Density-matrix bounds for phosphorane (PH₅) as the orbital space grows

The model geometry is D3h, with these bond lengths in Å: P–H1, P–H2, P–H4 1.43; P–H3, P–H5 1.49. H(M) is the Coulomb Hamiltonian of 10 electrons in the 5 highest filled orbitals of restricted Hartree–Fock/cc-pVDZ and the first M − 5 of their MP2 natural virtual orbitals, with 5 inner orbitals (3 a₁, 1 b₁, 1 b₂) kept full. This finite model is defined by its integrals in double precision, and its lower bounds say nothing about the continuum.

Orbitals (C2v labels; main atomic weights; outer means beyond the valence shells):
1 (a₁): σ(P–H); P 3s 58%, H1/H2/H4 1s 24%
2 (a₁): σ(P–H1); P 3p 48%, H1 1s 33%
3 (b₁): σ(P–H2, P–H4); H2/H4 1s 50%, P 3p 48%
4 (b₂): σ(P–H3, P–H5); P 3p 54%, H3/H5 1s 45%
5 (a₁): nonbonding; H3/H5 1s 65%, H1/H2/H4 1s 31%
6 (a₁): σ*(P–H); H1/H2/H4 1s 39%, P 3s 38%
7 (b₂): σ*(P–H3, P–H5); H3/H5 1s 55%, P 3p 43%
8 (a₁): σ*(P–H1); P 3p 50%, H1 1s 31%
9 (b₁): σ*(P–H2, P–H4); P 3p 50%, H2/H4 1s 46%
10 (a₁): outer

E(M) is its lowest singlet eigenvalue, in millihartree (mEh) from the Hartree–Fock determinant Φ, at −343.5231 hartree. How tight are the lower bounds at M = 6, 7, 9 and 10, and does a bound for one space hold in the next?

Energy bounds are rounded outwards (lower ones down, upper ones up), and the tabulated MP2, CCSD and CCSD(T) energies towards E. The gaps and percentages that follow come from the printed numbers, and are rounded up where marked ≤.

⟨H⟩ is linear in the one- and two-electron density matrices (the moments), so its minimum under conditions that every state obeys is a lower bound, here certified in interval arithmetic. The minimizing moments are called the optimum. With annihilators a, occupations n = a†a and their total N, ⟨B†B⟩ ≥ 0 for any linear combination B of monomials aa (D), a†a† (Q) or a†a (G). For aaa (T1) or a†aa (T2), the three-electron terms cancel in ⟨B†B + BB†⟩ ≥ 0. The moments are spin-invariant, and obey the sum rules ⟨X(N − 10)⟩ = ⟨XS_z⟩ = 0 for X = 1 or a†a.

The MP2 occupations of orbitals 6 to 10 are 0.016, 0.015, 0.015, 0.015, 0.0080. Full CI gives the trial states Ψ, which are numerically exact.
M | determinants | totally symmetric singlet functions | distinct moments | E ≤
6 | C(6,5)² = 36 | 12 | 153 | −5.9209
7 | C(7,5)² = 441 | 70 | 245 | −25.4461
9 | C(9,5)² = 15,876 | 1,436 | 570 | −60.448
10 | C(10,5)² = 63,504 | 5,180 | 890 | −69.004

Lower bounds, each with its gap over the correlation energy −E(M) and its seconds:
M | DQ | DQG | DQG+T1 | DQG+T1+T2
6 | −5.9210 (≤ 0.0017%, 0.05) | −5.9210 (≤ 0.0017%, 0.1) | −5.9210 (≤ 0.0017%, 0.2) | −5.9210 (≤ 0.0017%, 0.5)
7 | −38.44 (51%, 0.09) | −26.134 (2.7%, 0.2) | −25.818 (1.5%, 0.3) | −25.4490 (0.011%, 1.2)
9 | −185.1 (206%, 0.2) | −82.5 (36%, 0.3) | −67.09 (11%, 0.7) | −60.747 (0.49%, 5.1)
10 | −561 (713%, 0.5) | −96.5 (40%, 0.7) | −77.79 (13%, 1.6) | −69.405 (0.58%, 14)
At M = 6 there are only two holes, for which Q is exact.

At M = 7 (moments are uncertified), the DQG optimum violates T1, for example on orbitals 1 [σ(P–H)], 4 [σ(P–H3, P–H5)], 5 [nonbonding] and 7 [σ*(P–H3, P–H5)]. Take B₁ = a₄↑a₁↓a₁↑, B₂ = a₅↓a₅↑a₄↑ and B₃ = a₇↓a₇↑a₄↑ (braces are anticommutators).
rounded mean of | Ψ | DQG
{B₁†, B₁} = n₁↑n₁↓n₄↑ + (1−n₁↑)(1−n₁↓)(1−n₄↑) = 1 − n₁↑ − n₁↓ − n₄↑ + n₁↑n₁↓ + n₁↑n₄↑ + n₁↓n₄↑ | 0.99100 | 0.99100
{B₂†, B₂} = n₄↑n₅↑n₅↓ + (1−n₄↑)(1−n₅↑)(1−n₅↓) | 0.98378 | 0.98738
{B₃†, B₃} = n₄↑n₇↑n₇↓ + (1−n₄↑)(1−n₇↑)(1−n₇↓) | 0.00500 | 0.00396
{B₁†, B₂} = [n₄↑ + (1−n₄↑)]a†₁↑a†₁↓a₅↓a₅↑ = a†₁↑a†₁↓a₅↓a₅↑ | 0.00199 | 0.00229
{B₁†, B₃} = [n₄↑ + (1−n₄↑)]a†₁↑a†₁↓a₇↓a₇↑ = a†₁↑a†₁↓a₇↓a₇↑ | −0.01473 | −0.01672
{B₂†, B₃} = [n₄↑ + (1−n₄↑)]a†₅↑a†₅↓a₇↓a₇↑ = a†₅↑a†₅↓a₇↓a₇↑ | −0.06082 | −0.06169
For B = B₁ + 3B₂ + 45B₃, the last column gives ⟨B†B + BB†⟩ = 0.99100 + 9×0.98738 + 2025×0.00396 + 6×0.00229 − 90×0.01672 − 270×0.06169 = −0.25094, against 2.23486 in Ψ. Alone, this 3×3 block gains next to nothing.

At M = 7, the DQG optimum violates T2, for example on orbitals 4 [σ(P–H3, P–H5)], 5 [nonbonding], 6 [σ*(P–H)] and 7 [σ*(P–H3, P–H5)]. Take B₁ = a†₆↓a₅↑a₄↑, B₂ = a†₄↓a₆↑a₅↑ and B₃ = a†₅↓a₇↑a₅↑.
rounded mean of | Ψ | DQG
{B₁†, B₁} = n₄↑n₅↑(1−n₆↓) + (1−n₄↑)(1−n₅↑)n₆↓ = n₆↓ + n₄↑n₅↑ − n₄↑n₆↓ − n₅↑n₆↓ | 0.98194 | 0.98550
{B₂†, B₂} = (1−n₄↓)n₅↑n₆↑ + n₄↓(1−n₅↑)(1−n₆↑) | 0.00519 | 0.00348
{B₃†, B₃} = n₅↑(1−n₅↓)n₇↑ + (1−n₅↑)n₅↓(1−n₇↑) | 0.00290 | 0.00172
{B₁†, B₂} = [n₅↑ + (1−n₅↑)]a†₄↑a†₄↓a₆↓a₆↑ = a†₄↑a†₄↓a₆↓a₆↑ | −0.02546 | −0.01910
{B₁†, B₃} = −[n₅↑ + (1−n₅↑)]a†₄↑a†₅↓a₇↑a₆↓ = −a†₄↑a†₅↓a₇↑a₆↓ | −0.03653 | −0.03591
{B₂†, B₃} = −[n₅↑ + (1−n₅↑)]a†₅↓a†₆↑a₇↑a₄↓ = −a†₅↓a†₆↑a₇↑a₄↓ | 0.00350 | 0.00241
For B = B₁ − 12B₂ + 25B₃, the last column gives ⟨B†B + BB†⟩ = 0.98550 + 144×0.00348 + 625×0.00172 + 24×0.01910 − 50×0.03591 − 600×0.00241 = −0.22148, against 0.22634 in Ψ. Alone, this 3×3 block gives E ≥ −26.092, closing 6.1% of the gap.

At M = 9, the DQG optimum violates T1, for example on orbitals 4 [σ(P–H3, P–H5)], 5 [nonbonding] and 7 [σ*(P–H3, P–H5)]. For B = a₇↑a₅↑a₄↑, {B†, B} = n₄↑n₅↑n₇↑ + (1−n₄↑)(1−n₅↑)(1−n₇↑) = 1 − n₄↑ − n₅↑ − n₇↑ + n₄↑n₅↑ + n₄↑n₇↑ + n₅↑n₇↑ has the mean 0.001 in Ψ, but −0.004 in that optimum. Alone, this inequality gives E ≥ −81.9, closing 2.7% of the gap.

At M = 9, the DQG optimum violates T2, for example on orbitals 4 [σ(P–H3, P–H5)], 5 [nonbonding], 6 [σ*(P–H)] and 7 [σ*(P–H3, P–H5)]. Take B₁ = a†₇↓a₇↑a₅↑ and B₂ = a†₆↓a₇↑a₄↑.
rounded mean of | Ψ | DQG
{B₁†, B₁} = n₅↑n₇↑(1−n₇↓) + (1−n₅↑)(1−n₇↑)n₇↓ = n₇↓ + n₅↑n₇↑ − n₅↑n₇↓ − n₇↑n₇↓ | 0.0040 | 0.0008
{B₂†, B₂} = n₄↑(1−n₆↓)n₇↑ + (1−n₄↑)n₆↓(1−n₇↑) | 0.0049 | 0.0006
{B₁†, B₂} = −[n₇↑ + (1−n₇↑)]a†₅↑a†₆↓a₇↓a₄↑ = −a†₅↑a†₆↓a₇↓a₄↑ | 0.0034 | 0.0033
In the last column the cross term's size exceeds the Cauchy–Schwarz limit √(0.0008×0.0006) = 0.0007. For B = B₁ − B₂, ⟨B†B + BB†⟩ = 0.0008 + 0.0006 − 2×0.0033 = −0.0052, against 0.0021 in Ψ. Alone, this 2×2 block gives E ≥ −82.1, closing 1.8% of the gap.

The best bounds enclose the fall in E at each step. The last two columns name the first trial state that lies below the smaller space's lower bound.
step | at least | at most | undercuts DQG | undercuts DQ
6 → 7 | −5.9210 − (−25.4461) = 19.5251 | −5.9209 − (−25.4490) = 19.5281 | M = 7 | M = 7
7 → 9 | −25.4490 − (−60.448) = 34.999 | −25.4461 − (−60.747) = 35.3009 | M = 9 | M = 9
9 → 10 | −60.747 − (−69.004) = 8.257 | −60.448 − (−69.405) = 8.957 | none here | none here
So a bound does not carry over: the best one for M = 6, 7 or 9 is provably false in the next space.

Floating-point approximations, and the side of E(M) on which the bounds put them:
M | MP2 | CCSD | CCSD(T)
6 | −4.83 above | −5.9209 undecided | −5.9209 undecided
7 | −17.7 above | −25.367 above | −25.426 above
9 | −41.2 above | −59.77 above | −60.24 above
10 | −48.5 above | −68.24 above | −68.76 above
With all 33 virtual orbitals, MP2 gives −163.8.